3-state Potts model on the square bilayer, with J₁, J₁′, J₂, J₂′ and J₄

The infinite square bilayer consists of the integer points (x, y, z) with z = 0 or 1, with metric R² = x² + y² + z². Each site has one of 3 colours s, and H = Σ J δ(sᵢ, sⱼ), counting each pair once, with couplings labelled by symmetry class.

class | R² | example | pairs per site
1 | 1 | (0,0,0) to (1,0,0), Δz = 0 | 2
1′ | 1 | (0,0,0) to (0,0,1), Δz = ±1 | 1/2
2 | 2 | (0,0,0) to (1,0,1), Δz = ±1 | 2
2′ | 2 | (0,0,0) to (1,1,0), Δz = 0 | 2
4 | 4 | (0,0,0) to (2,0,0) | 2

Bound the ground-state energy per site, E₀, for (J₁, J₁′, J₂, J₂′, J₄) = (12, 3, 6, 9, 1), (−12, 2, 5, 8, 2), (8, −5, −5, 4, 2) and (4, 4, −1, 2, −1).

With spatial averages P = ⟨δ(sᵢ, sⱼ)⟩, the energy per site is E = 2J₁P₁ + (1/2)J₁′P₁′ + 2J₂P₂ + 2J₂′P₂′ + 2J₄P₄. An inequality that holds in every state of a small cluster can be averaged over all the cluster's symmetry images. That makes it a linear constraint on these moments in any configuration, periodic or not. Below, a, b, c, … are the values on a cluster's sites, in order, and brackets give the classes of their pairs. Each step adds a constraint that the last optimum violates, and minimizes E again. The steps were picked from a wider search, with the final certificate known.

For (12, 3, 6, 9, 1), E = 24P₁ + (3/2)P₁′ + 12P₂ + 18P₂′ + 2P₄. Term by term, E ≥ 0 at the moments (P₁, P₁′, P₂, P₂′, P₄) = (0, 0, 0, 0, 0).
On the square a (0,0,0), b (1,0,0), c (0,1,0), d (1,1,0) [ab, ac, bd, cd in class 1; ad, bc in 2′], unit weights give ⟨Σ N²⟩ = 4 + 8P₁ + 4P₂′ ≥ 4+1+1, or L₁ = −1 + 4P₁ + 2P₂′ ≥ 0. Here N is the total weight of the sites of one colour, and 3 integers with a given sum have the least Σ N² when as equal as possible. It was −1 at the last optimum; now linear programming gives E ≥ 6 at (1/4, 0, 0, 0, 0).
On the regular tetrahedron a (0,0,0), b (1,1,0), c (1,0,1), d (0,1,1) [ac, ad, bc, bd in 2; ab, cd in 2′], unit weights give ⟨Σ N²⟩ = 4 + 8P₂ + 4P₂′ ≥ 4+1+1, or L₂ = −1 + 4P₂ + 2P₂′ ≥ 0. It was −1; now E ≥ 9 at (0, 0, 0, 1/2, 0).
On a (−1,0,0), b (0,0,0), c (1,0,0), d (0,0,1) [ab, bc in 1; bd in 1′; ad, cd in 2; ac in 4], unit weights give ⟨Σ N²⟩ = 4 + 4P₁ + 2P₁′ + 4P₂ + 2P₄ ≥ 4+1+1, or L₃ = −1 + 2P₁ + P₁′ + 2P₂ + P₄ ≥ 0. It was −1, but (1/4, 0, 1/4, 0, 0) still reaches 9.
On the square a (0,−1,0), b (−1,0,0), c (1,0,0), d (0,1,0) [ab, ac, bd, cd in 2′; ad, bc in 4], unit weights give ⟨Σ N²⟩ = 4 + 8P₂′ + 4P₄ ≥ 4+1+1, or L₄ = −1 + 4P₂′ + 2P₄ ≥ 0. It was −1; now E ≥ 19/2 at (3/16, 0, 3/16, 1/8, 1/4).
On the square a (0,0,0), b (1,0,0), c (0,0,1), d (1,0,1) [ab, cd in 1; ac, bd in 1′; ad, bc in 2], unit weights give ⟨Σ N²⟩ = 4 + 4P₁ + 4P₁′ + 4P₂ ≥ 4+1+1, or L₅ = −1 + 2P₁ + 2P₁′ + 2P₂ ≥ 0. It was −1/4; now E ≥ 115/12 at (1/6, 1/6, 1/6, 1/6, 1/6).
On a (−1,0,0), b (0,0,0), c (1,0,0), d (0,1,0), e (0,0,1) [ab, bc, bd in 1; be in 1′; ae, ce, de in 2; ad, cd in 2′; ac in 4], unit weights give ⟨Σ N²⟩ = 5 + 6P₁ + 2P₁′ + 6P₂ + 4P₂′ + 2P₄ ≥ 4+4+1, or L₆ = −2 + 3P₁ + P₁′ + 3P₂ + 2P₂′ + P₄ ≥ 0. It was −1/3; now E ≥ 10 at (1/4, 0, 1/4, 0, 1/2).
The certificate is E − 10 = (39/8)L₁ + (15/8)L₂ + (1/4)L₄ + (3/2)L₆ + (1/2)P₂′, in which no term is negative. From above, a search of periodic cells suggests colour 1 where 5x − y + 6z ≡ 0, 1, 3, 10 mod 12; colour 2 for 2, 4, 5, 7; otherwise colour 3 (24-site cell). Per cell 12 of 48, 0 of 12, 12 of 48, 0 of 48 and 24 of 48 pairs are alike, which matches the optimum, so E₀ = 10.
Relative to the ordering energy (a uniformly random configuration’s energy minus this one’s), 115/6 − 10 = 55/6, the gap went 109%, 44%, 11%, 11%, 5.5%, 4.5%, 0, and dropping one constraint reopens it to 53% (L₁), 20% (L₂), 2.7% (L₄) or 4.5% (L₆). For general couplings the multipliers are (4J₁ − 3J₁′)/8 on L₁, (4J₂ − 3J₁′)/8 on L₂, (4J₄ − J₁′)/4 on L₄, J₁′/2 on L₆ and (3J₁′ + 4J₂′ − 2J₁ − 2J₂ − 8J₄)/2 on P₂′. Varying J₁′ alone, the proof holds for 8/3 ≤ J₁′ ≤ 4.

For (−12, 2, 5, 8, 2), E = −24P₁ + P₁′ + 10P₂ + 16P₂′ + 4P₄. With L₁ to L₆, E ≥ −39/2 at (1, 0, 1/4, 0, 1/2).
On (0,0,0), (1,0,0), (0,1,0) [ab, ac in 1; bc in 2′], weights −1, 1, 1 give ⟨Σ N²⟩ = 3 − 4P₁ + 2P₂′ ≥ 1, or L₇ = 1 − 2P₁ + P₂′ ≥ 0. It was −1; now E ≥ −10 at (3/4, 0, 0, 1/2, 0).
On (0,0,0), (1,0,0), (2,0,0) [ab, bc in 1; ac in 4], weights 1, −1, 1 give ⟨Σ N²⟩ = 3 − 4P₁ + 2P₄ ≥ 1, or L₈ = 1 − 2P₁ + P₄ ≥ 0. It was −1/2; now E ≥ −9 at (7/12, 0, 1/6, 1/6, 1/6).
On a (−1,0,0), b (0,0,0), c (1,0,0), d (0,1,0) [ab, bc, bd in 1; ad, cd in 2′; ac in 4], weights 1, −1, 1, 1 give ⟨Σ N²⟩ = 4 − 6P₁ + 4P₂′ + 2P₄ ≥ 1+1, or L₉ = 1 − 3P₁ + 2P₂′ + P₄ ≥ 0. It was −1/4; now E ≥ −17/2 at (2/3, 0, 1/12, 1/3, 1/3).
On the centred square a (0,−1,0), b (−1,0,0), c (0,0,0), d (1,0,0), e (0,1,0) [ac, bc, cd, ce in 1; ab, ad, be, de in 2′; ae, bd in 4], weights 1, 1, −2, 1, 1 give ⟨Σ N²⟩ = 8 − 16P₁ + 8P₂′ + 4P₄ ≥ 1+1, or L₁₀ = 3 − 8P₁ + 4P₂′ + 2P₄ ≥ 0. It was −1/3; now E ≥ −8 at (3/4, 0, 0, 1/2, 1/2).
The certificate is E + 8 = 2L₂ + 4L₇ + 2L₁₀ + P₁′ + 2P₂. Take colour 1 where y + 3z ≡ 0, 1 mod 6; colour 2 for 2, 3; otherwise colour 3 (12-site cell). Per cell 18 of 24, 0 of 6, 0 of 24, 12 of 24 and 12 of 24 pairs are alike, which matches the optimum, so E₀ = −8.
Relative to the ordering energy, 7/3 + 8 = 31/3, the gap went 111%, 19%, 9.7%, 4.8%, 0, and dropping one constraint reopens it to 19% (L₂), 9.7% (L₇) or 4.8% (L₁₀). The simpler choice of colour 1 where y + z ≡ 0 mod 3; colour 2 for 1; otherwise colour 3 (6-site cell) has moments (1/2, 0, 1/4, 0, 1/2), so the certificate's nonzero term is P₂ = 1/4, and it lies 2·(1/4) = 1/2 above the lower bound.

For (8, −5, −5, 4, 2), E = 16P₁ − (5/2)P₁′ − 10P₂ + 8P₂′ + 4P₄. With L₁ to L₁₀, E ≥ −17/2 at (0, 1, 1, 1/2, 0).
On (1,0,0), (0,1,0), (0,0,1) [ac, bc in 2; ab in 2′], weights 1, 1, −1 give ⟨Σ N²⟩ = 3 − 4P₂ + 2P₂′ ≥ 1, or L₁₁ = 1 − 2P₂ + P₂′ ≥ 0. It was −1/2; now E ≥ −6 at (0, 1, 3/4, 1/2, 0).
On (0,0,0), (1,0,0), (0,0,1) [ab in 1; ac in 1′; bc in 2], weights 1, 1, −1 give ⟨Σ N²⟩ = 3 + 2P₁ − 2P₁′ − 2P₂ ≥ 1, or L₁₂ = 1 + P₁ − P₁′ − P₂ ≥ 0. It was −3/4; now E ≥ −33/8 at (0, 1/4, 3/4, 1/2, 0).
On (0,0,0), (2,0,0), (1,0,1) [ac, bc in 2; ab in 4], weights 1, 1, −1 give ⟨Σ N²⟩ = 3 − 4P₂ + 2P₄ ≥ 1, or L₁₃ = 1 − 2P₂ + P₄ ≥ 0. It was −1/2; now E ≥ −21/8 at (1/6, 7/12, 7/12, 1/6, 1/6).
On the sites of L₃, weights 1, 1, 1, −1 give ⟨Σ N²⟩ = 4 + 4P₁ − 2P₁′ − 4P₂ + 2P₄ ≥ 1+1, or L₁₄ = 1 + 2P₁ − P₁′ − 2P₂ + P₄ ≥ 0. It was −1/4; now E ≥ −2 at (1/6, 1/3, 7/12, 1/6, 1/6).
On the tetrahedron a (−1,0,0), b (1,0,0), c (0,1,0), d (0,0,1) [ad, bd, cd in 2; ac, bc in 2′; ab in 4], weights 1, 1, 1, −1 give ⟨Σ N²⟩ = 4 − 6P₂ + 4P₂′ + 2P₄ ≥ 1+1, or L₁₅ = 1 − 3P₂ + 2P₂′ + P₄ ≥ 0. It was −1/4; now E ≥ −7/4 at (1/12, 1/6, 2/3, 1/3, 1/3).
On a (0,−1,0), b (−1,0,0), c (0,0,0), d (1,0,0), e (0,1,0), f (0,0,1) [ac, bc, cd, ce in 1; cf in 1′; af, bf, df, ef in 2; ab, ad, be, de in 2′; ae, bd in 4], weights 1, 1, 2, 1, 1, −1 give ⟨Σ N²⟩ = 9 + 16P₁ − 4P₁′ − 8P₂ + 8P₂′ + 4P₄ ≥ 4+4+1, or L₁₆ = 4P₁ − P₁′ − 2P₂ + 2P₂′ + P₄ ≥ 0. It was −1/6; now E ≥ −3/2 at (0, 0, 3/4, 1/2, 1/2).
The certificate is E + 3/2 = L₁₁ + (1/2)L₁₃ + (7/2)L₁₆ + 2P₁ + P₁′. Take colour 1 where 3x + 2y + 3z ≡ 0, 1 mod 6; colour 2 for 2, 3; otherwise colour 3 (12-site cell). Per cell 0 of 24, 0 of 6, 18 of 24, 12 of 24 and 12 of 24 pairs are alike, which matches the optimum, so E₀ = −3/2.
Relative to the ordering energy, 31/6 + 3/2 = 20/3, the gap went 105%, 68%, 39%, 17%, 7.5%, 3.8%, 0, and dropping one constraint reopens it to 7.5% (L₁₁) or 3.8% (L₁₆). Dropping just L₁₃ costs nothing. For general couplings the multipliers are −J₂ − 2J₄ on L₁₁, (2J₄ − J₂ − 2J₂′)/2 on L₁₃, (J₂ + 2J₂′ + 2J₄)/2 on L₁₆, 2J₁ − 2J₂ − 4J₂′ − 4J₄ on P₁ and (J₁′ + J₂ + 2J₂′ + 2J₄)/2 on P₁′. Varying J₂′ alone, the proof holds for 3 ≤ J₂′ ≤ 9/2.

For (4, 4, −1, 2, −1), E = 8P₁ + 2P₁′ − 2P₂ + 4P₂′ − 2P₄. With L₁ to L₁₆, E ≥ −3/2 at (0, 0, 3/4, 1/2, 1).
The certificate is E + 3/2 = (3/2)L₁ + L₁₁ + 2P₁ + 2P₁′ + 2(1 − P₄). Take colour 1 at (0,0,0), (0,1,1); colour 2 at (1,1,0), (1,0,1); otherwise colour 3, with periods (2,0,0), (0,2,0) (8-site cell). Per cell 0 of 16, 0 of 4, 12 of 16, 8 of 16 and 16 of 16 pairs are alike, which matches the optimum, so E₀ = −3/2.
Relative to the ordering energy, 10/3 + 3/2 = 29/6, dropping one constraint reopens the gap to 31% (L₁) or 10% (L₁₁). As P₂ = 3/4 + (1/4)L₁ − (1/2)L₁₁ − P₁, any configuration within ε of E₀ has 3/4 − (1/2)ε ≤ P₂ ≤ 3/4 + (1/6)ε.

The searches whose results were kept took 0.2 s.